How low can the lattice energy of rigid-ion Li₄F₂O be, over all crystal structures?

Ions are modelled as classical hard spheres with central point charges: Li⁺ of radius 0.75 Å, F⁻ of radius 1.35 Å and O²⁻ of radius 1.4 Å. Two ions that don't overlap have the energy Z_i Z_j/r, with r in Å, so the unit is e²/(4πε₀ Å), about 14.4 eV. The radii only define a model, which needn't reproduce a real compound. Bound E₀, the infimum of the Ewald energy per formula unit over all periodic arrangements with the composition Li₄F₂O, at any density and with any cell.

Bounds are rounded outwards (lower ones down, upper ones up), and the separate crystals' energies up. Gaps come from the printed bounds, as does the final percentage saved, which is rounded up.

Onsager spreads each charge over its ion's surface. By Newton's theorem no pair energy changes, and the total with the self-energies Z²/(2R) is a nonnegative field energy. So E₀ ≥ −(4/0.75 + 2/1.35 + 4/1.4)/2 ≈ −(5.3333 + 1.4815 + 2.8571)/2 ≥ −4.836. Shells of like sign may overlap, since that only lowers their repulsion. So the cations' shells can grow by δ if the anions' shrink by δ. The best δ solves 4/(0.75 + δ)² = 2/(1.35 − δ)² + 4/(1.4 − δ)², and δ = 0.21 gives E₀ ≥ −(4/0.96 + 2/1.14 + 4/1.19)/2 ≈ −(4.1667 + 1.7544 + 3.3613)/2 ≥ −4.642.

The contact distances are Li–Li 1.5, Li–F 2.1, Li–O 2.15, F–F 2.7, F–O 2.75, O–O 2.8, and the radius ratios are 0.56 and 0.54. Each structure type (or its antitype) below has its free parameters tuned within a range and is shrunk until ions touch. Only the nearest shells are listed.
type | F around Li | O around Li | touching, to 0.5% | volume (Å³) | E, at most
spinel | 3 at 2.10, 1 at 3.62 | 1 at 2.16, 3 at 3.74 | Li–F, Li–O | 88.1 | −3.698
K₂NiF₄ (c/a = 2.8) | 0.5 at 2.10, 2 at 2.80 | 1.5 at 2.15–2.16, 4 at 4.82 | Li–F, Li–O | 112 | −3.593
The first is Fd-3m (origin choice 1) with a = 8.900, O at (0, 0, 0), F at (5/8, 5/8, 5/8), Li at (0.39, 0.39, 0.39). Separate crystals, 2 LiF (rock salt type, −0.832 each) + Li₂O (fluorite type, −2.343), give −4.007, which is lower.
The spinel type lies 0.944 above the better smearing bound. No shells overlap in it, so all of that is field energy.

More generally, replace each pair energy by a smooth h_ij(r) that is no larger beyond contact. If the matrix of Fourier transforms ĥ_ij(k) is positive semidefinite, the sum of h over all pairs and self-pairs is a sum of squares over k, so E₀ ≥ −[4h_LiLi(0) + 2h_FF(0) + h_OO(0)]/2. A semidefinite program takes h_ij as a Gaussian-smoothed pair energy plus a polynomial in r² times a Gaussian, and interval arithmetic verifies it. Its dual is the relaxed optimum, a set of neighbour shells (uncertified, and counted only above 0.02 neighbours) that no crystal need have. Gaps are relative to the best lattice energy found.
method | F touching Li | O touching Li | h_LiLi(0), h_FF(0), h_OO(0) | lower bound | gap | seconds (per Gaussian width)
ionic radii | – | – | 1.333, 0.741, 2.857 | −4.836 | 21% | –
shifted radii | – | – | 1.042, 0.877, 3.361 | −4.642 | 16% | –
degree 3 | 3.44 | 3.18 | 0.911, 0.819, 3.137 | −4.210 | 5.1% | 1.2
degree 7 | 3.15 | 3.02 | 0.917, 0.794, 3.045 | −4.151 | 3.6% | 1.6
degree 15 | 3.1 | 2.99 | 0.9194, 0.7905, 3.0306 | −4.145 | 3.4% | 3.7
degree 23 | 3.1 | 2.99 | 0.9193, 0.7905, 3.0305 | −4.145 | 3.4% | 6.9
So −4.145 ≤ E₀ ≤ −4.007.

nearest shells | relaxed optimum | spinel type
Li around Li | 9.48 at 2.53, 17.4 at 3.86 | 3 at 2.77, 6 at 3.16
F around Li | 3.1 at 2.10, 8.69 at 4.03 | 3 at 2.10, 1 at 3.62
O around Li | 2.99 at 2.15, 8.37 at 4.09 | 1 at 2.16, 3 at 3.74
F around F | 1.37 at 2.93, 5.36 at 4.18 | 6 at 3.15, 12 at 5.45
O around F | 5.15 at 2.99, 2 at 4.23 | 6 at 3.69, 8 at 5.78
O around O | 5.84 at 3.05, 7.07 at 4.29 | 4 at 3.85, 12 at 6.29
Without the hard cores between like charges, the gap grows by less than a hundredth of itself.

So forming Li₄F₂O from the separate crystals above can save at most 3.5% of their lattice energy.